Exactly solvable pieces for the spin-5/2 Heisenberg model on a modulated simple cubic lattice, J = (2/3, 1, 1/4)

Spins 5/2 sit on an infinite simple cubic lattice with a periodic pattern of couplings. Its 3D cell has four sites (A1 to A4), and A1(1,0,0) is A1 shifted by (1,0,0) cells. Each cell's twelve bonds form three symmetry classes:
class 1, J₁ = 2/3: A1–A2, A1–A4, A2–A3, A3–A4 (making squares)
class 2, J₂ = 1: A1–A1(1,0,0), A2–A2(1,0,0), A3–A3(1,0,0), A4–A4(1,0,0) (making chains)
class 3, J₃ = 1/4: A1–A2(0,0,1), A1–A4(0,1,0), A2–A3(0,1,0), A3–A4(0,0,−1) (making squares)
H = Σ J Sᵢ·Sⱼ counts each bond once, with ħ = 1. Bound the ground-state energy per site, e.

Decimal bounds are rounded outwards (lower ones down, upper ones up). Gaps and percentages come from the printed numbers.

Let cₖ be the mean of ⟨S·S⟩ over class k. The classes have 1, 1 and 1 bonds per site, so e = (2/3)c₁ + c₂ + (1/4)c₃. An operator inequality on a small piece, averaged over its symmetry copies, constrains c₁, c₂ and c₃ in any state. Minimizing e under such constraints gives a lower bound. A piece's sites are numbered as listed, and a sum of spins shares its letter with its quantum number.

Single bonds allow −35/4 ≤ c₁, c₂, c₃ ≤ 25/4, so e ≥ −805/48, with the optimum c = (−35/4, −35/4, −35/4).

Stars.
(a) On the three-arm star {A1, A1(1,0,0), A1(−1,0,0), A2(0,0,1)}, K = S₂+S₃+S₄ and T = S₁+K give S₁·K = (1/2)T(T+1) − (1/2)K(K+1) − 35/8, with minimum −85/4 at (K, T) = (15/2, 5) (next −75/4 at (13/2, 4), then −65/4 at (11/2, 3)). Its bonds 1–2, 1–3 (class 2) and 1–4 (class 3) give 2c₂ + c₃ ≥ −85/4, which the last optimum's −105/4 violates.
(b) On the four-arm star {A1, A2, A4, A1(1,0,0), A1(−1,0,0)}, K = S₂+S₃+S₄+S₅ and T = S₁+K give S₁·K = (1/2)T(T+1) − (1/2)K(K+1) − 35/8, with minimum −55/2 at (K, T) = (10, 15/2) (next −25 at (9, 13/2), then −45/2 at (8, 11/2)). Its bonds 1–2, 1–3 (class 1) and 1–4, 1–5 (class 2) give 2c₁ + 2c₂ ≥ −55/2, which the last optimum's −35 violates.
(c) The four-arm star {A1, A1(1,0,0), A1(−1,0,0), A2(0,0,1), A4(0,1,0)} has the levels of (b). Its bonds 1–2, 1–3 (class 2) and 1–4, 1–5 (class 3) give 2c₂ + 2c₃ ≥ −55/2, which the last optimum's −35 violates.
By (a), (b) and (c), e = (1/12)(2c₂ + c₃) + (1/3)(2c₁ + 2c₂) + (1/12)(2c₂ + 2c₃) ≥ −85/48 − 55/6 − 55/24 = −635/48, now at c = (−25/4, −15/2, −25/4).

Complete multipartite pieces.
(d) On the square {A1, A2(1,0,0), A2, A1(1,0,0)} (opposite corners first), K = S₁+S₂, L = S₃+S₄ and T = K+L give K·L = (1/2)T(T+1) − (1/2)L(L+1) − (1/2)K(K+1), with minimum −30 at (K, L, T) = (5, 5, 0) (next −29 at (5, 5, 1)). Its bonds 1–3, 2–4 (class 1) and 1–4, 2–3 (class 2) give 2c₁ + 2c₂ ≥ −30, which the last optimum's −55/2 satisfies.
They gain nothing, as c = (−25/4, −15/2, −25/4) still satisfies all 5 inequalities kept for these pieces. The others aren't listed here.

Trial states give upper bounds.
Put A2 and A4 down and A1 and A3 up, reversing with each step along the first axis. Then 4 of 4, 4 of 4 and 4 of 4 bonds are antiparallel, so c = (−25/4, −25/4, −25/4) and e ≤ −575/48 < −11.9791.
On each antiparallel bond of class 1 or 2, with i up and j down, now apply exp(−2iθ SˣᵢSʸⱼ), and write s = sin θ, u = cos θ. These gates commute, and a partner of spin S shortens a site's mean spin by u^(2S). Summing 2S over a site's partners gives m = 20. With g = uᵐ⁻¹, a gated bond's ⟨S·S⟩ is multiplied by gᵢgⱼ + s(gᵢ + gⱼ), and any other's by u^(2S) for each partner that its ends don't share:
  c₁ = −(25/4)u³⁸ − (25/2)su¹⁹
  c₂ = −(25/4)u³⁸ − (25/2)su¹⁹
  c₃ = −(25/4)u⁴⁰
At s = 0.04, c ≈ (−6.5552, −6.5552, −6.0530) and e ≤ −12.4385.

Each row keeps the pieces above it, except in the last column. Gaps run from the exact fractions above to the −12.4385 of the gated state, relative to its magnitude.
pieces added | inequalities kept for these pieces (the strongest for each left side) | e ≥ | gap | e ≥ from these and single bonds
single bonds | 6 | −16.7709 | 35% | −16.7709
stars | 16 | −13.2292 | 6.4% | −13.2292
complete multipartite pieces | 5 | −13.2292 | 6.4% | −14.4792
The last column also rests on:
  2c₂ + 2c₃ ≥ −30, from equal weights on the square {A1, A2(1,0,1), A1(1,0,0), A2(0,0,1)} (opposite corners first)
  for complete multipartite pieces, e = (1/12)c₂ + (1/3)(2c₁ + 2c₂) + (1/8)(2c₂ + 2c₃) ≥ −35/48 − 10 − 15/4 = −695/48
Of the inequalities kept in all rows together, 16 aren't printed above, as no bound in the table needs them.

So −13.2292 ≤ e ≤ −12.4385. The gated state leaves slack 2.0866 in (a), 1.2792 in (b) and 2.2836 in (c). Multiplied by 1/12, 1/3 and 1/12, that is 22%, 54% and 24% of the gap of 0.7907. With e ≤ −12.4385, single bonds and the lettered inequalities force c₁ ≤ −4.126; c₂ ≤ −4.417; c₃ ≤ −1.420.

Varying J₁ alone also uses:
  2c₂ ≥ −15, from equal weights on the two-arm star {A1, A1(1,0,0), A1(−1,0,0)}
  2c₁ + c₂ ≥ −85/4, from equal weights on the three-arm star {A1, A2, A4, A1(1,0,0)}
  2c₁ + c₃ ≥ −85/4, from equal weights on the three-arm star {A1, A2, A4, A2(0,0,1)}
  2c₁ + 2c₂ + 2c₃ ≥ −40, from equal weights on the six-arm star {A1, A2, A4, A1(1,0,0), A1(−1,0,0), A2(0,0,1), A4(0,1,0)}
The bound is then a broken line:
J₁ | optimal c | e ≥
0 to 1 | (−25/4, −15/2, −25/4) | −145/16 − (25/4)J₁
1 to 2 | (−15/2, −25/4, −25/4) | −125/16 − (15/2)J₁